Spin conditions in density-matrix bounds: SH⁺, (4e, 6o)

The bond length is set to 1.38 Å. H is the Coulomb Hamiltonian of 4 electrons in the 6 natural orbitals of a CASSCF/cc-pVDZ solution, averaged equally over ³A₂ and ¹A₂, with 6 inner orbitals (4 a₁, 1 b₁, 1 b₂) kept full. This finite model is defined by its integrals in double precision, and its lower bounds say nothing about the continuum.

Orbitals (C2v labels; outer means beyond the valence shells):
1 (a₁): S 3sσ
2 (b₁), 3 (b₂): S 3pπ
4 (a₁): outer S dδ
5 (a₁): partly outer S dσ
6 (a₂): outer S dδ

The determinant Φ with occupations |211000⟩ and unpaired spins up lies at −397.7456 hartree. E is H's lowest triplet eigenvalue, in millihartree (mEh) from there, and −E will be called the correlation energy. How much does each way of imposing the spin tighten the lower bound, and can the bounds order the triplet and the singlet of this H?

Energy bounds are rounded outwards (lower ones down, upper ones up). The gaps and percentages that follow come from the printed numbers, and are rounded up where marked ≤.

⟨H⟩ is linear in the one- and two-electron density matrices (the moments), so its minimum under conditions that every state obeys is a lower bound, here certified in interval arithmetic. The minimizing moments are called the optimum. With annihilators a, occupations n = a†a and their total N, ⟨B†B⟩ ≥ 0 for any linear combination B of monomials aa (D), a†a† (Q) or a†a (G). For aaa (T1) or a†aa (T2), the three-electron terms cancel in ⟨B†B + BB†⟩ ≥ 0. T2′ is ⟨B†B + CC†⟩ ≥ 0, where C is of type a†aa and B adds single annihilators to it.

Full CI (28 ³A₂ functions) gives a state Ψ with the leading weights |211000⟩ 0.973, |111010⟩ 0.0075, |111100⟩ 0.0069, |120001⟩ 0.0034, |102001⟩ 0.0034, |011020⟩ 0.0023 and occupations 1.972, 0.998, 0.998, 0.010, 0.012, 0.010. Ψ proves E ≤ −38.008 and is numerically exact, so a lower bound's gap to that is its own slack. The lowest singlet (¹A₁, led by |220000⟩ 0.487, |202000⟩ 0.487) is at most 17.880 and the lowest quintet (⁵A₂, led by |111010⟩ 0.9969, |100111⟩ 0.0030) is at most 679.4.

With only ⟨X(N − 4)⟩ = 0, for X = 1 or a†a, every spin is admitted. ⟨X(S_z − 1)⟩ = 0 admits every S ≥ 1. ⟨S²⟩ = 2 on spin-averaged moments admits mixtures, such as 2/3 singlet and 1/3 quintet (2/3×0 + 1/3×6 = 2). Those trial states give 2/3×17.880 + 1/3×679.4 ≈ 238.4, which is above E, so this mixture does no harm. One can also fix ⟨S²⟩ together with any S_z of the triplet. In the top component, S_z = 1, which is Ψ's and has 3 ↑ and 1 ↓ electrons, ⟨S₋S₊⟩ = 2 − 1×2 = 0, so ⟨XS₊⟩ = 0 as well.

Lower bounds on E, with gaps over the correlation energy:
imposed | moments | DQG | DQG+T1 | DQG+T1+T2′ | seconds | ⟨S²⟩ at DQG
no spin | 120 | −51.29 (35%) | −49.46 (30%) | −38.260 (0.66%) | 0.1/0.2/0.7 | 1.87
S², averaged | 120 | −45.40 (19%) | −42.87 (13%) | −38.259 (0.66%) | 0.1/0.2/0.7 | 2.00
S_z = 1 alone | 276 | −38.315 (0.81%) | −38.104 (0.25%) | −38.009 (≤ 0.0027%) | 0.3/0.5/2.0 | 2.00
S², S_z = 0 | 276 | −41.14 (8.2%) | −40.58 (6.8%) | −38.129 (0.32%) | 0.3/0.5/2.2 | 2.00
S², S_z = 1, S₊ | 276 | −38.307 (0.79%) | −38.094 (0.23%) | −38.009 (≤ 0.0027%) | 0.3/0.5/2.0 | 2.00

The top component closes 96% of the averaged DQG gap.

Even in the top component, the DQG optimum violates T1, for example on orbitals 1 [S 3sσ], 4 [outer S dδ], 5 [partly outer S dσ] and 6 [outer S dδ]. Take B₁ = a₆↓a₆↑a₅↑, B₂ = a₅↑a₄↓a₄↑ and B₃ = a₅↑a₁↓a₁↑ (braces are anticommutators).
rounded mean of | Ψ | DQG
{B₁†, B₁} = n₅↑n₆↑n₆↓ + (1−n₅↑)(1−n₆↑)(1−n₆↓) = 1 − n₅↑ − n₆↑ − n₆↓ + n₅↑n₆↑ + n₅↑n₆↓ + n₆↑n₆↓ | 0.9828 | 0.9828
{B₂†, B₂} = n₄↑n₄↓n₅↑ + (1−n₄↑)(1−n₄↓)(1−n₅↑) | 0.9828 | 0.9828
{B₃†, B₃} = n₁↑n₁↓n₅↑ + (1−n₁↑)(1−n₁↓)(1−n₅↑) | 0.0011 | 0.0005
{B₁†, B₂} = [n₅↑ + (1−n₅↑)]a†₆↑a†₆↓a₄↓a₄↑ = a†₆↑a†₆↓a₄↓a₄↑ | 0.0006 | 0.0005
{B₁†, B₃} = [n₅↑ + (1−n₅↑)]a†₆↑a†₆↓a₁↓a₁↑ = a†₆↑a†₆↓a₁↓a₁↑ | −0.0232 | −0.0232
{B₂†, B₃} = [n₅↑ + (1−n₅↑)]a†₄↑a†₄↓a₁↓a₁↑ = a†₄↑a†₄↓a₁↓a₁↑ | −0.0232 | −0.0232
For B = B₁ + B₂ + 30B₃, the last column gives ⟨B†B + BB†⟩ = 0.9828 + 0.9828 + 900×0.0005 + 2×0.0005 − 60×0.0232 − 60×0.0232 = −0.3674, against 0.1728 in Ψ. Alone, this 3×3 block gives E ≥ −38.225, closing 27% of the gap.

There too, the DQG optimum violates T2, for example on orbitals 1 [S 3sσ], 2, 3 [S 3pπ] and 5 [partly outer S dσ]. Take B₁ = a†₃↓a₃↑a₁↑, B₂ = a†₂↓a₂↑a₁↑ and B₃ = a†₁↓a₅↑a₁↑.
rounded mean of | Ψ | DQG
{B₁†, B₁} = n₁↑n₃↑(1−n₃↓) + (1−n₁↑)(1−n₃↑)n₃↓ = n₃↓ + n₁↑n₃↑ − n₁↑n₃↓ − n₃↑n₃↓ | 0.9806 | 0.9806
{B₂†, B₂} = n₁↑n₂↑(1−n₂↓) + (1−n₁↑)(1−n₂↑)n₂↓ | 0.9806 | 0.9806
{B₃†, B₃} = n₁↑(1−n₁↓)n₅↑ + (1−n₁↑)n₁↓(1−n₅↑) | 0.0038 | 0.0033
{B₁†, B₂} = [n₁↑ + (1−n₁↑)]a†₂↓a†₃↑a₃↓a₂↑ = a†₂↓a†₃↑a₃↓a₂↑ | −0.0016 | −0.0015
{B₁†, B₃} = −[n₁↑ + (1−n₁↑)]a†₁↓a†₃↑a₅↑a₃↓ = −a†₁↓a†₃↑a₅↑a₃↓ | 0.0426 | 0.0432
{B₂†, B₃} = −[n₁↑ + (1−n₁↑)]a†₁↓a†₂↑a₅↑a₂↓ = −a†₁↓a†₂↑a₅↑a₂↓ | 0.0426 | 0.0432
For B = B₁ + B₂ − 19B₃, the last column gives ⟨B†B + BB†⟩ = 0.9806 + 0.9806 + 361×0.0033 − 2×0.0015 − 38×0.0432 − 38×0.0432 = −0.1337, against 0.0922 in Ψ. Alone, this 3×3 block gives E ≥ −38.235, closing 24% of the gap.

With averaged moments, the DQG optimum violates T1, for example on orbitals 1 [S 3sσ], 2, 3 [S 3pπ] and 4 [outer S dδ]. Take B₁ = a₃↑a₂↑a₁↓, B₂ = a₄↑a₃↓a₂↑ and B₃ = a₄↑a₃↑a₂↓.
rounded mean of | averaged Ψ | DQG
{B₁†, B₁} = n₁↓n₂↑n₃↑ + (1−n₁↓)(1−n₂↑)(1−n₃↑) = 1 − n₁↓ − n₂↑ − n₃↑ + n₁↓n₂↑ + n₁↓n₃↑ + n₂↑n₃↑ | 0.3293 | 0.3360
{B₂†, B₂} = n₂↑n₃↓n₄↑ + (1−n₂↑)(1−n₃↓)(1−n₄↑) | 0.1685 | 0.1649
{B₃†, B₃} = n₂↓n₃↑n₄↑ + (1−n₂↓)(1−n₃↑)(1−n₄↑) | 0.1685 | 0.1649
{B₁†, B₂} = −[n₂↑ + (1−n₂↑)]a†₁↓a†₃↑a₄↑a₃↓ = −a†₁↓a†₃↑a₄↑a₃↓ | −0.0198 | −0.0216
{B₁†, B₃} = −[n₃↑ + (1−n₃↑)]a†₁↓a†₂↑a₄↑a₂↓ = −a†₁↓a†₂↑a₄↑a₂↓ | 0.0198 | 0.0216
{B₂†, B₃} = [n₄↑ + (1−n₄↑)]a†₂↑a†₃↓a₃↑a₂↓ = a†₂↑a†₃↓a₃↑a₂↓ | 0.1606 | 0.1659
For B = B₁ + 5B₂ − 5B₃, the last column gives ⟨B†B + BB†⟩ = 0.3360 + 25×0.1649 + 25×0.1649 − 10×0.0216 − 10×0.0216 − 50×0.1659 = −0.1460, against 0.3283 in the averaged Ψ.

The singlet is bounded with averaged moments and ⟨S²⟩ = 0. With the top component's bounds and the two trial energies, that encloses its height above the triplet.
conditions | singlet ≥ | at least | at most
DQG | 0.36 | 0.36 − (−38.008) = 38.368 | 17.880 − (−38.307) = 56.187
DQG+T1 | 5.78 | 5.78 − (−38.008) = 43.788 | 17.880 − (−38.094) = 55.974
DQG+T1+T2′ | 17.351 | 17.351 − (−38.008) = 55.359 | 17.880 − (−38.009) = 55.889
DQG proves that the triplet is the lower of the two in these orbitals, and the last rung pins the splitting to a width of 0.530, or 0.95% of the trial energies' difference.